13 strictly correlated electrons in a harmonic dot

In the continuous plane, 13 electrons have the angle-averaged density ρ of oscillator orbitals of unit length, with four internal states. By radial nodes and angular momentum, the occupations are 4 in (0, 0), 8 in (0, 1) and 1 in (1, 0). Pairs at distance d repel with w = 1/d − 1/√(d² + 16). V is the least mean repulsion of any plan, a joint distribution of the 13 positions with density ρ.

Bounds on V are rounded outwards (lower ones down, upper ones up), and percentages come from the printed numbers unless stated otherwise.

A first bound uses only ∫r²ρ = 4·1 + 8·2 + 1·3 = 23. As Σ_{i<j} d² = 13Σ|r_i|² − |Σr_i|², the mean d² of the 78 pairs is at most (1/6)·23 ≈ 3.83, and since w is falling and convex in d², V is at least 78 times w at that d²: V ≥ 22.3.

Upper bounds. The mean number N(r) within r is 1, 2, … at r = 0.444, 0.627, 0.770, 0.895, 1.01, 1.12, 1.23, 1.35, 1.47, 1.61, 1.79, 2.04. Cut ρ into 2600 thin annuli of equal weight, deal them into 200 equally likely configurations, optimize each one's angles and rotate it at random. Placing electrons at N(r) = t, 1 + t, 2 + t, … for 0 < t < 1 gives V ≤ 34.688, the zigzag t, 2 − t, 2 + t, 4 − t, 4 + t, … gives 34.579, and annealing the deal gives 34.541 (11 s).

Lower bounds. Suppose w ≥ g = u(r) + u(r′) + Σ_{l≤L} K_l(r, r′) cos lθ at all radii and mutual angles θ, where each kernel K_l is positive semidefinite. Summed over all pairs and self-pairs, its term is a sum of squared multipole moments, which average at least those of ρ (zero for l > 0). So V ≥ 12∫ρu + ½∬ρρK₀ − ½Σ∫ρK_l(r, r). A semidefinite program finds g in 20 radial splines, and interval arithmetic checks it everywhere, lowering it slightly where needed. Gaps to the best plan are relative to its repulsion:
L | unknowns | V ≥ | gap | time | g at r = r′ = 1.2
0 | 210 | 19.406 | 44% | 5 s | 0.202
1 | 420 | 28.526 | 17% | 6 s | 0.357 + 0.234 cos θ
2 | 630 | 32.188 | 6.8% | 5 s | 0.455 + 0.374 cos θ + 0.122 cos 2θ
3 | 840 | 33.690 | 2.5% | 6 s | 0.521 + 0.475 cos θ + 0.200 cos 2θ + 0.067 cos 3θ
4 | 1050 | 34.269 | 0.79% | 7 s | 0.566 + 0.546 cos θ + 0.256 cos 2θ + 0.110 cos 3θ + 0.036 cos 4θ
6 | 1470 | 34.501 | 0.12% | 10 s | 0.609 + 0.615 cos θ + 0.314 cos 2θ + 0.156 cos 3θ + 0.070 cos 4θ + 0.026 cos 5θ + 0.006 cos 6θ
8 | 1890 | 34.502 | 0.11% | 16 s | 0.609 + 0.616 cos θ + 0.315 cos 2θ + 0.156 cos 3θ + 0.071 cos 4θ + 0.027 cos 5θ + 0.006 cos 6θ
Terms of g under 0.0005 in size are left out.

So 34.502 ≤ V ≤ 34.541. What follows is uncertified. In the best plan, multipole fluctuations account for 3% of the unrounded gap (l = 0), 9% (l = 1), 7% (l = 2), 7% (l = 3), 2% (l = 4) and 3% (l = 5). The rest is any other l, w − g on the plan's pairs, and discretization.

The bound's derivative approximates the Kantorovich potential v = δV/δρ; a trap −v would balance the repulsion. The last three columns are averages over the best plan, for an electron at r and for the count within r:
r | N(r) | ρ | v − v(2.5) | outward force | distance to nearest neighbour | count's variance
0.2 | 0.20 | 1.6 | 6.32 | 0.60 | 0.82 | 0.2
0.34 | 0.58 | 1.6 | 6.19 | 1.2 | 0.79 | 0.2
0.61 | 1.89 | 1.6 | 5.70 | 2.3 | 0.80 | 0.5
0.8 | 3.23 | 1.6 | 5.20 | 3.0 | 0.82 | 0.4
0.96 | 4.56 | 1.4 | 4.68 | 3.5 | 0.82 | 0.8
1.1 | 5.80 | 1.3 | 4.16 | 3.9 | 0.84 | 1.0
1.3 | 7.58 | 1.1 | 3.38 | 3.9 | 0.88 | 0.6
1.4 | 8.42 | 0.92 | 2.99 | 3.8 | 0.91 | 0.9
1.6 | 9.91 | 0.66 | 2.26 | 3.5 | 0.99 | 0.7
1.8 | 11.06 | 0.44 | 1.61 | 3.0 | 1.1 | 0.2
2.2 | 12.41 | 0.14 | 0.575 | 2.2 | 1.3 | 0.2
2.5 | 12.80 | 0.050 | 0 | 1.7 | 1.5 | 0.2

How closely the rounded series for g follow w at r = r′ = 1.2 (rounded and not yet lowered, they can slightly exceed it):
θ | w | L = 1 | L = 2 | L = 4 | L = 8
15° | 2.943 | 0.583 | 0.922 | 1.411 | 1.630
30° | 1.363 | 0.560 | 0.840 | 1.149 | 1.235
45° | 0.845 | 0.522 | 0.719 | 0.838 | 0.844
60° | 0.594 | 0.474 | 0.581 | 0.583 | 0.588
75° | 0.450 | 0.418 | 0.446 | 0.426 | 0.447
90° | 0.359 | 0.357 | 0.333 | 0.346 | 0.359
105° | 0.299 | 0.296 | 0.253 | 0.299 | 0.296
120° | 0.259 | 0.240 | 0.207 | 0.257 | 0.257
150° | 0.215 | 0.154 | 0.192 | 0.203 | 0.215
180° | 0.202 | 0.123 | 0.203 | 0.202 | 0.202

Each program's dual is a relaxed pair distribution. In any plan 13 + 2⟨Σ_{i<j} cos lθ⟩ is a mean square, but these distributions need to keep it nonnegative only for l ≤ L:
l | L = 1 | L = 2 | L = 4 | L = 8 | plan
1 | 0.4 | 0.1 | 0.4 | 0.4 | 0.5
2 | −137 | 1.6 | 0.4 | 0.7 | 0.6
3 | 47 | −127 | 1.5 | 0.5 | 1.0
4 | 150 | 58 | 8 | 8 | 7
5 | −40 | 27 | −73 | 6 | 5
6 | −104 | 124 | 76 | 3.0 | 2.9